Three proposed lower bounds for masses 1, 1 and ∞ and charges −1, −1/2 and 8

In the 3D continuum (ħ = 1), three particles with masses 1, 1 and ∞ and charges −1, −1/2 and 8 have
H = p₁²/2 + p₂²/2 + 1/(2r₁₂) − 8/r₁₃ − 4/r₂₃.
E is the bottom of the spectrum, with particle 3 fixed, with no exchange symmetry imposed.
Test these claims.
(a) In exp(−8r₁₃ − 4r₂₃), H has a mean of −38.3704 and a variance of 1.978. Free particles have energy 0, so by Temple's inequality E ≥ −38.3704 − 1.978/38.3704.
(b) In exp(−8r₁₃ − 4r₂₃), H has a mean of −38.3704 and a variance of 1.978. The continuum starts at −32, so by Temple's inequality E ≥ −38.3704 − 1.978/(38.3704 − 32).
(c) In the bare ground state ⟨r₁₂⟩ = 185/432, so Cauchy–Schwarz bounds 1/(2r₁₂) by (1/2)/(185/432) times its projector, and E ≥ −40 + (1/2)/(185/432).

Final and intermediate bounds are rounded outwards (lower ones down, upper ones up) unless marked otherwise, with their coefficients rounded in the safe direction and a claim's variance up. Gaps come from the printed bounds.

1. A trial state. Any state's mean energy bounds E from above. Put r₁₂ = x + y, r₁₃ = x + z, r₂₃ = y + z, with volume r₁₂r₁₃r₂₃ dx dy dz. For the weight exp(−αx − βy − γz), let Π = αβγ. In units of 1/Π³, the overlap (the integral of 1) is 2(α + β + γ)(αβ + αγ + βγ) − 4Π, and the integral of 1/r₁₂ is 2α²β² + (α + β + γ)Π. By parts, ψ = e^(−F) has ⟨p²⟩ = ⟨∇²F⟩/2. Take ψ = exp(−13r₁₃/2 − 3r₂₃).
ψ² has (α, β, γ) = (13, 6, 19), Π = 1482 and overlap 2·38·439 − 4·1482 = 27436. 1/r₁₂ gives 2·78² + 56316 = 68484, 1/r₁₃ gives 2·247² + 56316 = 178334 and 1/r₂₃ gives 2·114² + 56316 = 82308.
Then p₁² gives (13/2)·178334 = 1159171 and p₂² gives 3·82308 = 246924. The kinetic energy is (1/2)·1159171 + (1/2)·246924 = 1406095/2 and the net attraction is −(1/2)·68484 + 8·178334 + 4·82308 = 1721662.
Multiplying the exponents by λ gives ⟨H⟩ ≤ 25.625λ² − 62.7519λ. At λ ≈ 1.224, E ≤ −62.7519²/(4·25.625) ≤ −38.417.

2. A bound that holds. Without 1/(2r₁₂) the ground state is exp(−8r₁₃ − 4r₂₃), at −32 − 8 = −40, and the next level is 6 higher. The bare ground state has ⟨r₁₂⟩ = 3/16 + 3/8 − (3·8² + 7·8·4 + 3·4²)/(2·12³) = 185/432, so by Cauchy–Schwarz 1/(2r₁₂) is at least (1/2)/(185/432) times its projector. That lifts this one state and leaves the next level where it is.
E ≥ −40 + min((1/2)/(185/432), 6) = −7184/185 ≥ −38.833.

3. The claims.
(a) comes to about −38.422, which the bounds here don't decide, though a numerical estimate of E, −38.428 (uncertified), is below it. The argument fails. Temple needs the rest of the spectrum to lie above 0, but a continuum already starts at −32.
(b) comes to about −38.681, which the bounds here don't decide. The argument fails. Temple needs a lower bound on the second level, and the tail −7/(2r) puts infinitely many levels below −32. Dropping the repulsion proves only that the second level is at least −34.
(c) comes to −38.833 (rounded down), and is sound. States orthogonal to the bare one get no repulsion from the projector, and start 6 higher, which is at least (1/2)/(185/432) ≈ 1.168.

Result: −38.833 ≤ E ≤ −38.417. Relative to the trial state's total binding, 38.417, the gaps are 1.1% (Bazley) and 1.1% (claim (c)).